The Hartree–Fock weight in GaO⁻, from energy moments

GaO⁻ has a bond of 1.72 Å, with z pointing from Ga to O. Ĥ is the Coulomb Hamiltonian of 8 electrons (32 more are frozen) in 7 orbitals: 9σ² 4π⁴ 10σ² of Hartree–Fock (RHF) in aug-cc-pVDZ, and the 3 virtual combinations closest to the STO-3G space. Its rounded integrals define a finite-basis problem, not the continuum one. Energies are in mEh, with totals counted from E(RHF) = −1998.092 Eh. The Fock levels are 9σ −271 (61% on O), 4π −164 (85% on O), 10σ −106 (75% on Ga), 5π 403 (86% on Ga) and 11σ 668 (73% on Ga). Percentages are uncertified weights of orbitals on atoms and, below, of vectors in excitations i → a of the RHF determinant (only the largest are listed).

ψ is the lowest of 142 ¹A₁ states (in C₂v), with energy E₀. Bound w = |⟨Φ|ψ⟩|², for the RHF determinant Φ, from its Lanczos coefficients a_k (diagonal) and b_k, which encode its energy moments, and a sharp floor under the second level. Bounds are rounded outwards. Widths are taken from the printed bounds; other table entries, intermediate steps and diagnostics use unrounded values.

As exceptions, (V/D)², the share of the variance and the share of the slack come from the printed numbers.

The second ¹A₁ level (89% 4π → 5π), rounded down, is β = 176. A verified Cholesky factorization of Ĥ − β plus a rank-one term proves that only ψ lies below it (this step needs the whole matrix, and is not timed below). So w is Φ's whole weight below 176. These are the heaviest excitations in ψ, each with the norm V and mean energy D of its part of ĤΦ, and the first-order weight (V/D)² (all uncertified):
excitation | coupling V | energy D | (V/D)² | weight in ψ
4π² → 5π² | 150 | 1098 | 0.019 | 0.024
4π 10σ → 5π 11σ | 120 | 985 | 0.015 | 0.011
4π → 5π | 0 | – | 0 | 0.0091
9σ 4π → 5π 11σ | 106 | 1185 | 0.0080 | 0.0058
9σ 10σ → 5π² | 54 | 775 | 0.0049 | 0.0050

Their V² make up 79% of the variance, b₁² = 253.97². With a₁ = 0, Cantelli's inequality gives w ≥ 176²/(176² + 253.97²) ≈ 0.324. Next, a₂ = 1305.60, so the Ritz values are 652.8 ∓ √(652.8² + 253.97²) = −47.66 and 1353.26. As E₀ is below the first, averaging (Ĥ − 1353.26)² in Φ gives w ≤ (253.97² + 1353.26²)/1400.92² ≈ 0.966 (Gauss). For the other side, the pivots of the Lanczos matrix minus β start from d₁ = −176, with d₂ = 1305.60 − 176 + 253.97²/176 = 1496.1. Closing the chain with a* = β + b₂²/d₂ = 176 + 808.86²/1496.1 = 613.3 makes β an eigenvalue, with the levels −120.6, 176 and 1863.5 (Gauss–Radau) and the lowest eigenvector (1, −0.4749, 0.5234). No spectrum with these moments has less weight below β (Chebyshev–Markov–Stieltjes), so w ≥ 1/(1 + 0.4749² + 0.5234²) ≈ 0.666.

Repeating this for 10 steps (0.5 ms to find a_k and b_k), the lowest levels also enclose E₀ (Lehmann, Ritz). The last column uses the uncertified w = 0.92879:
k | a_k | b_k | d_k | a* | E₀ ≥ | E₀ ≤ | w ≥ | w ≤ | width/(1 − w)
1 | 0 | 254 | −176 | −190 | −366.5 | 0 | 0.324 | 1 | 9.5
2 | 1306 | 809 | 1496 | 613 | −120.7 | −47.6 | 0.666 | 0.966 | 4.2
3 | 2895 | 1442 | 2282 | 1088 | −77.6 | −56.5 | 0.831 | 0.950 | 1.7
4 | 3551 | 1844 | 2464 | 1556 | −67.0 | −59.1 | 0.889 | 0.942 | 0.74
5 | 3721 | 1792 | 2165 | 1660 | −63.8 | −60.4 | 0.911 | 0.938 | 0.38
6 | 3306 | 1245 | 1647 | 1117 | −62.4 | −61.1 | 0.922 | 0.934 | 0.17
7 | 2162 | 966 | 1045 | 1069 | −62.00 | −61.54 | 0.9258 | 0.9308 | 0.070
8 | 2584 | 1459 | 1516 | 1581 | −61.86 | −61.65 | 0.9272 | 0.9298 | 0.037
9 | 2765 | 977 | 1183 | 983 | −61.795 | −61.723 | 0.9280 | 0.9291 | 0.015
10 | 2510 | 929 | 1527 | 741 | −61.761 | −61.741 | 0.92854 | 0.92887 | 0.0046

At k = 3, 82% of the slack is in the lower bound, whose spectrum puts 0.14 at 176. The true second level has no weight, and the heaviest excited levels have 0.016 at 274 (65% 4π → 5π), 0.0099 at 660 (50% 9σ 10σ → 5π²) and 0.0076 at 1048 (30% 10σ² → 11σ²), uncertified. Lowering β to 57 or −14 would leave w ≥ 0.617 or 0.187. Knowing E₀ = −61.75 would give Eckart's w ≥ 176/237.75 ≈ 0.740, and Gordon's w ≤ 1/(1 + (61.75/253.97)²) ≈ 0.945, and then [0.891, 0.936] at k = 2, [0.917, 0.933] at k = 3 and [0.9238, 0.9306] at k = 4.

Varying Ga–O, with new orbitals each time:
Ga–O | b₁ | a₂ | b₂ | β | w ≥ (Cantelli) | w at k = 2 | w later | heaviest excitation
1.50 Å | 243 | 1334 | 749 | 243 | 0.499 | [0.793, 0.970] | [0.9434, 0.9454] at k = 7 | 2.5% 4π² → 5π²
1.72 Å | 254 | 1306 | 809 | 176 | 0.324 | [0.666, 0.966] | [0.9258, 0.9308] at k = 7 | 2.4% 4π² → 5π²
2.00 Å | 259 | 1193 | 811 | 104 | 0.139 | [0.458, 0.959] | [0.8977, 0.9018] at k = 9 | 2.4% 4π 10σ → 5π 11σ
2.30 Å | 250 | 999 | 729 | 44 | 0.030 | [0.243, 0.948] | [0.8515, 0.8545] at k = 11 | 4.3% 4π 10σ → 5π 11σ
2.80 Å | 207 | 570 | 325 | −13 | none | [0.157, 0.905] | [0.7608, 0.7657] at k = 13 | 6.6% 4π → 5π

So w falls at each step from 1.50 Å to 2.80 Å.